A Landau-level droplet of seven spin-polarized fermions at L = 54 with V₁ and V₃ repulsion: bounds from smaller clusters

Seven spin-polarized fermions in the plane are restricted to one Landau level, with orbitals of angular momentum 0, 1, 2, … and total angular momentum L = 54, which leaves 2,738 states. A pair of relative angular momentum m (odd) has the energy V_m = 1 at m = 1, 0.5 at m = 3 and 0 beyond. Bound the least interaction energy E.

Bounds are rounded outwards (lower ones down, upper ones up), the certificate's constant down, and the first term of each S(x) up. Gaps come from the printed numbers.

The energy is Σ V_m n_m, where n_m ≥ 0 is the mean number of pairs with that m, so conditions on the n_m bound it from below. The m of the 21 pairs sum to 7/2 times the part of L that isn't in the centre of mass, so Σ m n_m ≤ 7·54/2 = 189, a mean m ≤ 9. That allows n₅ = 21, so it gives only E ≥ 0.

The guiding-centre structure factor at wave number √x is a mean square. Averaged over directions, that says S(x) = 3.5 exp(x/2) + Σ n_m L_m(x) ≥ 0, with Laguerre's L_m. With the first term rounded up, that optimum has S(0.7) ≈ 4.97 + 21·(−0.573) ≈ −7.1. Imposing it at 19 points up to x = 5 gives 0.52, at n₁ ≈ 0.521, n₅ ≈ 13.61, n₁₇ ≈ 5.06 and n₁₉ ≈ 1.81 (rounded afterwards). The rounded certificate is V_m ≥ 0.6162 − 0.04454 m + 0.8565 L_m(0.5) + 0.02553 L_m(1) for m = 1, 3, …, 53, so E ≥ 21·0.6162 − 0.04454·189 − 0.8565·4.5 − 0.02553·5.78 ≥ 0.52.

Clusters give another bound. Let e_k(M) be the least energy of k particles with angular momentum M. Any k of the seven have the same energy per pair as the whole, and a mean internal M ≤ 54(k − 1)/6, so the lower convex hull of e_k over all M ≤ 54 bounds that energy. Only M near the mean are listed, but the hull also takes in the others, bounded by diagonalization or by the hull for k − 1.
k = 3, mean M ≤ 18: the bound on e₃(15) is already 0, so there is no gain.
k = 4, mean M ≤ 27: for M = 22 to 32, e₄ ≥ 0.3893, 0.3893, 0.3893, 0.3893, 0.1125, 0.1125, 0.1092, 0.1092, 0, 0, 0. The hull rests on M = 26 and 30, so E ≥ (21/6)·[(3/4)·0.1125 + (1/4)·0] ≥ 0.29.
k = 5, mean M ≤ 36: for M = 31 to 41, e₅ ≥ 1.3372, 1.1421, 1.1247, 0.9767, 0.7646, 0.7646, 0.6224, 0.6224, 0.6135, 0.3434, 0.3434. The hull rests on M = 35 and 40, so E ≥ (21/10)·[(4/5)·0.7646 + (1/5)·0.3434] ≥ 1.42.

From above, the best single configuration, in the orbitals 0, 4, 8, 9, 10, 11, 12, has n₁, n₃, …, n₁₅ ≈ 2.81, 2.91, 3.58, 2.45, 1.43, 1.45, 1.54, 1.18 and, from all its unrounded n_m, E ≤ 4.27. Diagonalization gives 1.65, 2.54, 5.13, 2.97, 1.61, 1.17, 1.08, 1.07 and E ≤ 2.93.
bound | largest matrix | E ≥ | gap/2.93 | time
pairs | 1 | 0.00 | 100% | –
pairs and S(x) | 1 | 0.52 | 82% | 70 ms
k = 3 | 44 | 0.00 | 100% | 20 ms
k = 4 | 206 | 0.29 | 90% | 50 ms
k = 5 | 1469 | 1.42 | 52% | 3 s

For L = 51 to 56, the best of these methods, rerun at each L (reaching k = 5, 5, 5, 5, 5 and 4, with clusters capped at 1,600 states), put E in [1.84, 3.25], [1.68, 3.25], [1.54, 3.11], [1.42, 2.93], [1.31, 2.93], [0.29, 2.69].